Bounds on the magnetization curve of the spin-1/2 Heisenberg antiferromagnet on a modulated square lattice, J = (1/3, 1/4, 1, 1/4)

Spins 1/2 sit on an infinite square lattice with a periodic pattern of couplings. Its 2D cell has eight sites (A1, A2, B1, B2, C1, C2, D1, D2), and C2(0,−1) is C2 shifted by (0,−1) cells. Each cell's 16 bonds form four symmetry classes:
class 1, J₁ = 1/3: A1–B1, A1–B2, A2–B1, A2–B2 (making squares)
class 2, J₂ = 1/4: A1–C1, A1–C2(0,−1), A2–C1(−1,0), A2–C2(−1,−1) (making squares)
class 3, J₃ = 1: B1–D1, B1–D2, B2–D1(−1,−1), B2–D2(0,−1) (making chains)
class 4, J₄ = 1/4: C1–D1, C1–D2(1,0), C2–D1, C2–D2 (making chains)
H = Σ J Sᵢ·Sⱼ − h Σ Sᶻᵢ counts each bond once, with ħ = 1. Bound the ground-state energy per site e at every h ≥ 0, and the field h* at which all spins become polarized.

Decimal bounds and ranges are rounded outwards (lower ends down, upper ends up). Gaps and the trial energy's size come from the rounded bounds.

Let c₁, c₂, c₃, c₄ be the mean of ⟨S·S⟩ over each class, and m that of ⟨Sᶻ⟩, which by site letter is m = (1/4)m(A) + (1/4)m(B) + (1/4)m(C) + (1/4)m(D). Then e = (1/6)c₁ + (1/8)c₂ + (1/2)c₃ + (1/8)c₄ − hm. A piece with total spin T has Tᶻ ≤ T, so any rising line under its levels, plotted against T, is an operator inequality in Tᶻ. Averaged over the piece's symmetry copies, it holds for these means in any state. S₁, S₂, … are a piece's spins as listed, and a sum of spins shares its letter with its quantum number.

The bond A1–B1 has levels −3/4, 1/4 at T = 0, 1, so c₁ ≥ max[−3/4, m(A) + m(B) − 3/4].
The bond A1–C1 likewise gives c₂ ≥ max[−3/4, m(A) + m(C) − 3/4].
The bond B1–D1 likewise gives c₃ ≥ max[−3/4, m(B) + m(D) − 3/4].
The bond C1–D1 likewise gives c₄ ≥ max[−3/4, m(C) + m(D) − 3/4].
(a) On the two-arm star {B1, D1, D2}, K = S₂+S₃ and T = S₁+K give S₁·K = (1/2)T(T+1) − (1/2)K(K+1) − 3/8. Its lowest level for each T is −1, 1/2 at T = 1/2, 3/2, and Tᶻ averages to m(B) + 2m(D). So
  2c₃ ≥ max[−1, (3/2)m(B) + 3m(D) − 7/4].
(b) On the three-arm star {B1, A1, D1, D2}, K = S₂+S₃+S₄ and T = S₁+K give S₁·K = (1/2)T(T+1) − (1/2)K(K+1) − 3/8. Its lowest level for each T is −3/4, −5/4, 3/4 at T = 0, 1, 2, and Tᶻ averages to m(A) + m(B) + 2m(D). So
  c₁ + 2c₃ ≥ max[−5/4, 2m(A) + 2m(B) + 4m(D) − 13/4].
(c) The three-arm star {D1, B1, C1, B2(1,1)} has the levels of (b), and Tᶻ averages to 2m(B) + m(C) + m(D). So
  2c₃ + c₄ ≥ max[−5/4, 4m(B) + 2m(C) + 2m(D) − 13/4].
(d) The three-arm star {C1, A1, D1, A2(1,0)} has the levels of (b), and Tᶻ averages to 2m(A) + m(C) + m(D). So
  2c₂ + c₄ ≥ max[−5/4, 4m(A) + 2m(C) + 2m(D) − 13/4].

Minimizing e under these, with c₁ ≤ 1/4, c₂ ≤ 1/4, c₃ ≤ 1/4, c₄ ≤ 1/4, |m(A)| ≤ 1/2, |m(B)| ≤ 1/2, |m(C)| ≤ 1/2 and |m(D)| ≤ 1/2, gives a broken line:
h | optimal c₁, c₂, c₃, c₄ | optimal m(A), m(B), m(C), m(D) | e ≥
0 to 1/12 | −1/4, −1/2, −1/2, −1/4 | −1/4, 1/4, 1/2, 0 | −37/96 − (1/8)h
1/12 to 17/24 | −5/12, −5/12, −5/12, −5/12 | 5/18, 1/18, 1/18, 5/18 | −55/144 − (1/6)h
17/24 to 1 | −1/4, 0, −1/2, −1/4 | 1/2, 0, 1/4, 1/4 | −31/96 − (1/4)h
1 to 47/18 | −1/4, 1/4, −1/2, 0 | 1/2, 0, 1/2, 1/4 | −25/96 − (5/16)h
above 47/18 | 1/4, 1/4, 1/4, 1/4 | 1/2, 1/2, 1/2, 1/2 | 11/48 − (1/2)h
As e is concave in h, and its slope is at least −1/2, only the corners need proof, each by a positive combination of the inequalities:
  h = 0: e = (1/24)c₃ + (1/6)(c₁ + 2c₃) + (1/16)(2c₃ + c₄) + (1/16)(2c₂ + c₄) ≥ −1/48 − 5/24 − 5/64 − 5/64 = −37/96
  h = 1/12: e = (1/48)(c₂ − m(A) − m(C)) + (1/48)(c₃ − m(B) − m(D)) + (1/6)(c₁ + 2c₃) + (7/96)(2c₃ + c₄) + (5/96)(2c₂ + c₄) ≥ −1/64 − 1/64 − 5/24 − 35/384 − 25/384 = −19/48
  h = 17/24: e = (5/96)(c₁ − m(A) − m(B)) + (1/8)(c₂ − m(A) − m(C)) + (1/8)(c₃ − m(B) − m(D)) + (5/96)(c₄ − m(C) − m(D)) + (11/96)(c₁ + 2c₃) + (7/96)(2c₃ + c₄) ≥ −5/128 − 3/32 − 3/32 − 5/128 − 55/384 − 35/384 = −1/2
  h = 1: e = (1/8)(c₁ − m(A) − m(B)) + (1/8)(c₂ − m(A) − m(C)) + (1/8)(c₃ − m(B) − m(D)) + (1/8)(c₄ − m(C) − m(D)) + (7/24)c₃ + (1/24)(c₁ + 2c₃) ≥ −3/32 − 3/32 − 3/32 − 3/32 − 7/48 − 5/96 = −55/96
  h = 47/18: e = (13/36)(−m(A)) + (29/72)(−m(C)) + (1/6)(c₁ − m(A) − m(B)) + (1/8)(c₂ − m(A) − m(C)) + (4/9)(c₃ − m(B) − m(D)) + (1/8)(c₄ − m(C) − m(D)) + (1/72)(4c₃ − 3m(B) − 6m(D)) ≥ −13/72 − 29/144 − 1/8 − 3/32 − 1/3 − 3/32 − 7/144 = −155/144

Trial states give upper bounds. In the cone state the spins have azimuth 0° at A1, 0° at A2, 180° at B1, 180° at B2, 180° at C1, 180° at C2, 0° at D1, 0° at D2 in every cell, and one polar angle θ. So e ≤ −(11/48) sin²θ + (11/48) cos²θ − (1/2)h cos θ, which is least at cos θ = (6/11)h, up to 1.
State 1 has A1, A2, D1 and D2 down and the rest up: c₁ = −1/4, c₂ = −1/4, c₃ = −1/4, c₄ = −1/4 and m = 0, so e ≤ −11/48.
State 2 has all spins up: c₁ = 1/4, c₂ = 1/4, c₃ = 1/4, c₄ = 1/4 and m = 1/2, so e ≤ 11/48 − (1/2)h.

The pieces are added one at a time below. Gaps are relative to 0.229, the size of the trial energy at h = 0. The last column is what the inequalities allow once e is at most the trial energy, before that is rounded.
h | e ≥ from bonds | with (a) | with (b) | with (c) | with (d) | e ≤ | gap | m over its saturated value
0 | −0.688 | −0.563 | −0.480 | −0.438 | −0.386 | −0.229 (state 1) | 69% | ≤ 0.65
0.5 | −0.688 | −0.563 | −0.511 | −0.480 | −0.466 | −0.263 (cone) | 89% | ≤ 0.78
1 | −0.688 | −0.594 | −0.573 | −0.573 | −0.573 | −0.365 (cone) | 91% | ≤ 0.89
1.5 | −0.813 | −0.730 | −0.730 | −0.730 | −0.730 | −0.535 (cone) | 85% | 0.20 to 0.98
2 | −0.938 | −0.886 | −0.886 | −0.886 | −0.886 | −0.770 (state 2) | 51% | 0.41 to 1.00
2.5 | −1.063 | −1.042 | −1.042 | −1.042 | −1.042 | −1.020 (state 2) | 9.6% | 0.59 to 1.00

Above h = 47/18 the lower bound equals the polarized state's energy, so h* ≤ 47/18. The cone is lower than that state up to h = 11/6. Small tilts εu, with u = −1, −1, 5, 5, 1, 1, −5, −5 on A1, A2, B1, B2, C1, C2, D1, D2, do better. As Σ(uᵢ − uⱼ)² is 144, 16, 400 and 144 by class, they change a cell's energy by ε²/2 times hΣSᵢuᵢ² − ΣJSᵢSⱼ(uᵢ − uⱼ)² = 52h − 122, which is negative for h < 61/26. So 2.346 ≤ h* ≤ 2.612.